Testing ten moments of two boson modes

The a are boson annihilation operators. Does any state have these means?
  (a) ⟨a₁†a₁⟩ = 1.7, ⟨a₂†a₁⟩ = 0.4, ⟨a₂†a₂⟩ = 0.1, ⟨a₂†a₁²⟩ = 0, ⟨a₁†a₁a₂⟩ = −0.1, ⟨a₂†a₁a₂⟩ = −0.2, ⟨a₂†²a₁²⟩ = 0, ⟨a₂†²a₂²⟩ = 0, ⟨a₂†²a₁a₂⟩ = −0.1, ⟨a₁†a₂†a₁a₂⟩ = 0.1
  (b) ⟨a₁†a₁⟩ = 0.8, ⟨a₂†a₁⟩ = 0.3, ⟨a₂†a₂⟩ = 0.9, ⟨a₂†a₁²⟩ = 0.2, ⟨a₁†a₁a₂⟩ = 0.6, ⟨a₂†a₁a₂⟩ = 0.1, ⟨a₂†²a₁²⟩ = −0.4, ⟨a₂†²a₂²⟩ = 0.4, ⟨a₂†²a₁a₂⟩ = −0.6, ⟨a₁†a₂†a₁a₂⟩ = 0.2
  (c) ⟨a₁†a₁⟩ = 0.84, ⟨a₂†a₁⟩ = 0, ⟨a₂†a₂⟩ = 0.8, ⟨a₂†a₁²⟩ = 0, ⟨a₁†a₁a₂⟩ = −0.16, ⟨a₂†a₁a₂⟩ = 0, ⟨a₂†²a₁²⟩ = −0.16, ⟨a₂†²a₂²⟩ = 0.16, ⟨a₂†²a₁a₂⟩ = 0.32, ⟨a₁†a₂†a₁a₂⟩ = 0.64
  (d) ⟨a₁†a₁⟩ = 0.85, ⟨a₂†a₁⟩ = 0.5, ⟨a₂†a₂⟩ = 0.4, ⟨a₂†a₁²⟩ = 0.4, ⟨a₁†a₁a₂⟩ = 0, ⟨a₂†a₁a₂⟩ = 0.15, ⟨a₂†²a₁²⟩ = 0.4, ⟨a₂†²a₂²⟩ = 0.4, ⟨a₂†²a₁a₂⟩ = 0.1, ⟨a₁†a₂†a₁a₂⟩ = 0.05

(a) For A = x₁·a₁ + x₂·a₁†a₂ + x₃·a₂†a₁ + x₄·a₂†a₂ with real x, every state has ⟨A†A⟩ = xᵀMx ≥ 0. Here Mᵢⱼ is the real part of ⟨Oᵢ†Oⱼ⟩, for the operators O in A. The given means are real, so the adjoint of each operator has the same mean:
  M₁₁ = ⟨a₁†a₁⟩; M₁₂ = ⟨a₂†a₁²⟩; M₁₃ = ⟨a₁†a₁a₂⟩; M₁₄ = ⟨a₂†a₁a₂⟩
  M₂₂ = ⟨a₂†a₂⟩ + ⟨a₁†a₂†a₁a₂⟩; M₂₃ = ⟨a₂†²a₁²⟩; M₂₄ = ⟨a₂†²a₁a₂⟩
  M₃₃ = ⟨a₁†a₁⟩ + ⟨a₁†a₂†a₁a₂⟩; M₃₄ = ⟨a₂†a₁⟩ + ⟨a₂†²a₁a₂⟩
  M₄₄ = ⟨a₂†a₂⟩ + ⟨a₂†²a₂²⟩
With the given numbers, M = [[1.7, 0, −0.1, −0.2], [0, 0.2, 0, −0.1], [−0.1, 0, 1.8, 0.3], [−0.2, −0.1, 0.3, 0.1]]. No principal 2 × 2 minor is negative. Completing squares,
  10xᵀMx = (1/2)(2x₂ − x₄)² + (1/2)(−4x₁ + 6x₃ + x₄)² + (1/9)(9x₁ + 11x₃)² − (121/9)x₃².

The squared forms are independent, so a negative coefficient makes xᵀMx negative for some x, and no state has these means. For example, A = a₁ − a₂†a₁ + 3a₁†a₂ + 6a₂†a₂ demands −12⟨a₂†a₁⟩ + 2⟨a₁†a₁⟩ + 45⟨a₂†a₂⟩ + 12⟨a₂†a₁a₂⟩ + 6⟨a₂†a₁²⟩ − 2⟨a₁†a₁a₂⟩ + 24⟨a₂†²a₁a₂⟩ − 6⟨a₂†²a₁²⟩ + 10⟨a₁†a₂†a₁a₂⟩ + 36⟨a₂†²a₂²⟩ ≥ 0, but −12·0.4 + 2·1.7 + 45·0.1 + 12·(−0.2) − 2·(−0.1) + 24·(−0.1) + 10·0.1 = −0.5.

(b) With the given numbers, M = [[0.8, 0.2, 0.6, 0.1], [0.2, 1.1, −0.4, −0.6], [0.6, −0.4, 1, −0.3], [0.1, −0.6, −0.3, 1.3]]. Completing squares,
  10xᵀMx = (1/8)(8x₁ + 2x₂ + 6x₃ + x₄)² + (1/88)(−22x₂ + 22x₃ − 15x₄)² + 5(x₂ − 2x₄)² − (213/22)x₄².

No state has these means: A = a₁ − a₂†a₁ − a₁†a₂ − a₂†a₂ demands 2⟨a₂†a₁⟩ + 2⟨a₁†a₁⟩ + 2⟨a₂†a₂⟩ − 2⟨a₂†a₁a₂⟩ − 2⟨a₂†a₁²⟩ − 2⟨a₁†a₁a₂⟩ + 4⟨a₂†²a₁a₂⟩ + 2⟨a₂†²a₁²⟩ + 2⟨a₁†a₂†a₁a₂⟩ + ⟨a₂†²a₂²⟩ ≥ 0, but 2·0.3 + 2·0.8 + 2·0.9 − 2·0.1 − 2·0.2 − 2·0.6 + 4·(−0.6) + 2·(−0.4) + 2·0.2 + 0.4 = −0.2.

(c) With the given numbers, M = [[0.84, 0, −0.16, 0], [0, 1.44, −0.16, 0.32], [−0.16, −0.16, 1.48, 0.32], [0, 0.32, 0.32, 0.96]]. Completing squares,
  25xᵀMx = (1/21)(21x₁ − 4x₃)² + (8/3)(x₂ + x₃ + 3x₄)² + (4/3)(5x₂ − x₃)² + (677/21)x₃².

No square has a negative coefficient, which proves nothing by itself. But the means are those of (−2 − a₁† + 4a₁†a₂† − a₁†² + a₂†²)|0⟩, of squared norm 25.

(d) With the given numbers, M = [[0.85, 0.4, 0, 0.15], [0.4, 0.45, 0.4, 0.1], [0, 0.4, 0.9, 0.6], [0.15, 0.1, 0.6, 0.8]]. Completing squares,
  20xᵀMx = (2/9)(4x₂ + 9x₃ + 6x₄)² + (1/17)(17x₁ + 8x₂ + 3x₄)² + (1/39321)(257x₂ − 726x₄)² − (1525/257)x₄².

No state has these means: A = a₁ + 2a₂†a₁ − 2a₁†a₂ − a₂†a₂ demands −4⟨a₂†a₁⟩ + 5⟨a₁†a₁⟩ + 5⟨a₂†a₂⟩ − 2⟨a₂†a₁a₂⟩ − 4⟨a₂†a₁²⟩ + 4⟨a₁†a₁a₂⟩ − 8⟨a₂†²a₁²⟩ + 8⟨a₁†a₂†a₁a₂⟩ + ⟨a₂†²a₂²⟩ ≥ 0, but −4·0.5 + 5·0.85 + 5·0.4 − 2·0.15 − 4·0.4 − 8·0.4 + 8·0.05 + 0.4 = −0.05.